Is there a gap in a chain of 4 species with biased exchange?

Each site of an infinite chain has the states |0⟩, |1⟩, |2⟩, |3⟩, and H = Σhᵢ, where hᵢ acts on 2 consecutive sites as P₁ + P₂ + P₃ + P₄ + P₅ + (1/4)P₆, with orthogonal projectors on
P₁: 2|01⟩ − 3|10⟩
P₂: |02⟩ − 2|20⟩
P₃: |03⟩ − 2|30⟩
P₄: |12⟩ − 4|21⟩
P₅: |23⟩ − 2|32⟩
P₆: the span of |22⟩, |33⟩
Bound Δ, the infimum of the positive spectrum over all finite defects and domain walls between zero-energy states.

All bounds are rounded outwards (lower ones down, upper ones up). The percentage width comes from the printed bounds, as does the factor after “at least”, which is rounded down.

The moves conserve the counts N(1), N(2) and N(3). Up to period 3, the repeating patterns on which no term acts are 0, 1, 13 and 113.

Upper bounds. H maps a finite defect in such patterns only to other shapes and positions of it, and any positive level among these is at least Δ (z is the Bloch phase per step, tried at ±1). A search of hundreds of defects for low levels gave these examples:
- …000 2 000… only hops, in steps of 1. On it 5H = 5 − 2z − 2z⁻¹. At z = 1 this is 1/5.
- …000 1 000… only hops, in steps of 1. On it 13H = 13 − 6z − 6z⁻¹. At z = 1 this is 1/13.
- …1313 2 1313… and …3131 2 3131… form a closed class, which travels in steps of 2. On it 85H = [[148,−34−20z⁻¹], [−34−20z,22]]. At z = 1 the lowest level is (85 − 9√85)/85 ≤ 0.0238130.

On 3 sites, h₁+h₂ splits the strings on which it acts into connected classes. Those with the lowest nonzero levels are:
001 010 100 (and 1 more with this spectrum): [[4,−6,0], [−6,13,−6], [0,−6,9]]/13, eigenvalues 0, 7/13, 19/13
002 020 200 (and 1 more with this spectrum): [[1,−2,0], [−2,5,−2], [0,−2,4]]/5, eigenvalues 0, 3/5, 7/5
022 202 220 (and 3 more with this spectrum): [[9,−8,0], [−8,20,−8], [0,−8,21]]/20, characteristic polynomial 400x³ − 1000x² + 661x − 93, eigenvalues 0.192, 0.804, 1.50
023 032 203 230 302 320: [[2,−2,−2,0,0,0], [−2,5,0,0,−2,0], [−2,0,5,−2,0,0], [0,0,−2,5,0,−2], [0,−2,0,0,5,−2], [0,0,0,−2,−2,8]]/5, eigenvalues 0, 3/5 (×2), 7/5 (×2), 2
031 301 310: [[13,−26,0], [−26,72,−30], [0,−30,45]]/65, characteristic polynomial x(65x² − 130x + 49), eigenvalues 0, (65 − 4√65)/65, (65 + 4√65)/65
122 212 221: [[21,−16,0], [−16,68,−16], [0,−16,81]]/68, characteristic polynomial 4624x³ − 11560x² + 8125x − 1317, eigenvalues 0.231, 0.902, 1.37
133 (and 1 more with this spectrum): 1/4
222 (and 1 more with this spectrum): 1/2
231 312 321: [[17,0,−34], [0,5,−20], [−34,−20,148]]/85, characteristic polynomial x(85x² − 170x + 21), eigenvalues 0, (85 − 8√85)/85, (85 + 8√85)/85

Lower bounds. Let εₘ be the least nonzero level of m consecutive terms with open ends. Terms more than 1 apart commute, so their products are ≥ 0, and ‖h‖ ≤ 1. Squaring the block and adding its translates, as Knabe did, then gives Δ ≥ (mεₘ − 1)/(m − 1), which no length below makes positive. More flexibly, a semidefinite program makes Σᵢⱼhᵢhⱼ/(m − |i − j|) − γΣhᵢ/m + Y⊗1 − 1⊗Y ≥ 0 on the block, where Y acts on the excited states of m − 1 terms, within each class of strings that they connect. Over all translates Y cancels and only distant products are missing, so H² ≥ γH and Δ ≥ γ.
m | largest matrix | εₘ ≥ | in the class of | unknowns in Y | γ | seconds
2 | 6 | 0.1322 | 231 | 7 | fails (≈ −0.054) | 0.04
3 | 12 | 0.0976 | 2231 | 91 | 0.0238129 | 0.2
4 | 30 | 0.0763 | 23131 | – | not run | 0.09
5 | 90 | 0.0602 | 231311 | – | not run | 0.3

What mattered at m = 3. Each version of that inequality is limited by a worst block state (uncertified), whose products at distance 0, 1, … add up to about the best γ, in units of its energy. With Y = 0 it has 47, 50, 3% of its energy on successive terms, whereas Y forces equal shares.
version | % of its energy in the leading parts of h | products by distance | γ
Y = 0 | P₄: 53, P₅: 47 | 1.000, −1.349, ≈0 | none
no products beyond distance 1 | P₅: 41, P₄: 35, P₆: 14, P₃: 7, the rest: 3 | 0.899, −0.911 | none
full | P₄: 50, P₅: 50 | 1.0000, −0.9762, ≈0 | 0.0238129

So 0.0238129 ≤ Δ ≤ 0.0238130, a width of under 0.001% of the upper bound. The level ε₅ exceeds Δ by a factor of at least 2.5.